Barta and Temple with polynomials for a Coulomb-plus-linear potential in a disc

(a) A particle in the unit disc, with ψ = 0 on the boundary, has H = −∇² + V with V = −4/r − 2r (ħ²/2m = 1). E₀ is its lowest energy with angular momentum ℓ = 1. Enclose E₀.
(b) As in (a), with V = −6/r − 2r.

Bounds are rounded outwards (lower ones down, upper ones up), the second level without V is rounded down, and energy variances are rounded up. Gaps and percentages come from the rounded numbers as printed.

(a) Writing ψ = re^(iθ)f(r) makes f a radial function in 4 dimensions, with ∇²f = f″ + 3f′/r and weight r³.

If f > 0 inside, Barta's inequality gives E₀ ≥ inf U, where U = Hf/f.

For f = (1 − r)(1 − 3r/5) = 1 − 8r/5 + 3r²/5, Hf = 4/(5r) + 8/5 − 22r/5 + 16r²/5 − 6r³/5, and
  r(5 − 3r)(U − 23/5) = 4 − 11r + 19r²/5 + 6r³ = (r − 3/5)²(11 + 6r) + 1/25 + r/25 ≥ 0
so E₀ ≥ 23/5 = 4.6.

For f = (1 − r)(1 − r/2 − r²/16) = 1 − 3r/2 + 7r²/16 + r³/16, Hf = 1/(2r) + 5/2 − 75r/16 + 11r²/4 − 7r³/8 − r⁴/8, and
  r(1 − r)(16 − 8r − r²)(U − 93/20) = 8 − 172r/5 + 183r²/5 + 229r³/20 − 373r⁴/20 − 2r⁵ = (r − 1/2)²[(1 − r)(627/20 + 453r/20 + 2r²) + 139/245] + (4489/3920)(r − 9/67)² ≥ 0
so E₀ ≥ 93/20 = 4.65.

Without V the second level of this sector is j² > 49, with j the second zero of the Bessel function of order 1. As for hydrogen, −(1/5)∇² − 4/r ≥ −(4/3)²/(1/5) = −80/9, which leaves 4/5 of the kinetic energy. As
  V + 4/r + 2 = 2 − 2r = 2(1 − r) ≥ 0
H's second level is E₁ ≥ 196/5 − 80/9 − 2 > 28 = ρ. If E₁ ≥ ρ, then (H − E₀)(H − ρ) ≥ 0, so a state of mean energy η < ρ and variance σ² gives Temple's bounds η − σ²/(ρ − η) ≤ E₀ ≤ η.

For f = 1 − 4r/3 + r²/8 + 5r³/24, (H − 5)f = −2/3 + 25r/24 + 29r²/24 − 31r³/24 − 5r⁴/12. Averaging over the normalized measure, ⟨rⁿ⟩ = 4/(n + 4). Then
  ‖f‖² = ⟨1 − 8r/3 + 73r²/36 + r³/12 − 311r⁴/576 + 5r⁵/96 + 25r⁶/576⟩ = 1 − 32/15 + 73/54 + 1/21 − 311/1152 + 5/216 + 5/288 = 493/13440
  (f, (H − 5)f) = ⟨−2/3 + 139r/72 − 19r²/72 − 559r³/192 + 241r⁴/144 + 31r⁵/48 − 185r⁶/576 − 25r⁷/288⟩ = −2/3 + 139/90 − 19/108 − 559/336 + 241/288 + 31/108 − 37/288 − 25/792 = 109/55440
  ‖(H − 5)f‖² = ⟨4/9 − 25r/18 − 101r²/192 + 407r³/96 − 389r⁴/576 − 383r⁵/96 + 127r⁶/192 + 155r⁷/144 + 25r⁸/144⟩ = 4/9 − 10/9 − 101/288 + 407/168 − 389/1152 − 383/216 + 127/480 + 155/396 + 25/432 = 3683/443520
so η = 5 + (109/55440)/(493/13440) = 82217/16269 and σ² = (3683/443520)/(493/13440) − (872/16269)² < 0.224. Thus E₀ ≥ 82217/16269 − 0.224/(28 − 82217/16269) > 5.0438.

So 5.0438 ≤ E₀ ≤ 5.0536, a gap of 0.065% of the kinetic energy (15.0). Numerically (uncertified) E₀ ≈ 5.04826. On the same scale the lower bounds 4.6000, 4.6500 and 5.0438 miss it by 3.0%, 2.7% and 0.030%, and the upper by 0.036%.

(b) For f = (1 − r)(1 − r + r²/3) = 1 − 2r + 4r²/3 − r³/3, Hf = 4/3 − 5r + 6r² − 8r³/3 + 2r⁴/3, and
  (1 − r)(3 − 3r + r²)U = 4 − 15r + 18r² − 8r³ + 2r⁴ = 2(r² − 2r + 7/8)² + (13/2)(r − 8/13)² + 3/416 ≥ 0
so E₀ ≥ 0.

As for hydrogen, −(1/3)∇² − 6/r ≥ −2²/(1/3) = −12, which leaves 2/3 of the kinetic energy. As
  V + 6/r + 2 = 2 − 2r = 2(1 − r) ≥ 0
H's second level is E₁ ≥ 98/3 − 12 − 2 > 18 = ρ.

For f = 1 − 2r + 13r²/10 − 3r³/10, Hf = 8/5 − 53r/10 + 29r²/5 − 13r³/5 + 3r⁴/5. Averaging over the normalized measure, ⟨rⁿ⟩ = 4/(n + 4). Then
  ‖f‖² = ⟨1 − 4r + 33r²/5 − 29r³/5 + 289r⁴/100 − 39r⁵/50 + 9r⁶/100⟩ = 1 − 16/5 + 22/5 − 116/35 + 289/200 − 26/75 + 9/250 = 421/21000
  (f, Hf) = ⟨8/5 − 17r/2 + 462r²/25 − 2157r³/100 + 1493r⁴/100 − 158r⁵/25 + 39r⁶/25 − 9r⁷/50⟩ = 8/5 − 34/5 + 308/25 − 2157/175 + 1493/200 − 632/225 + 78/125 − 18/275 = 6197/693000
  ‖Hf‖² = ⟨64/25 − 424r/25 + 933r²/20 − 349r³/5 + 1578r⁴/25 − 913r⁵/25 + 343r⁶/25 − 78r⁷/25 + 9r⁸/25⟩ = 64/25 − 1696/125 + 311/10 − 1396/35 + 789/25 − 3652/225 + 686/125 − 312/275 + 3/25 = 299/34650
so η = (6197/693000)/(421/21000) = 6197/13893 and σ² = (299/34650)/(421/21000) − (6197/13893)² < 0.232. Thus E₀ ≥ 6197/13893 − 0.232/(18 − 6197/13893) > 0.4328.

So 0.4328 ≤ E₀ ≤ 0.4461, a gap of 0.085% of the kinetic energy (15.7). Numerically (uncertified) E₀ ≈ 0.44142. On the same scale the lower bounds 0.0000 and 0.4328 miss it by 2.8% and 0.055%, and the upper by 0.030%.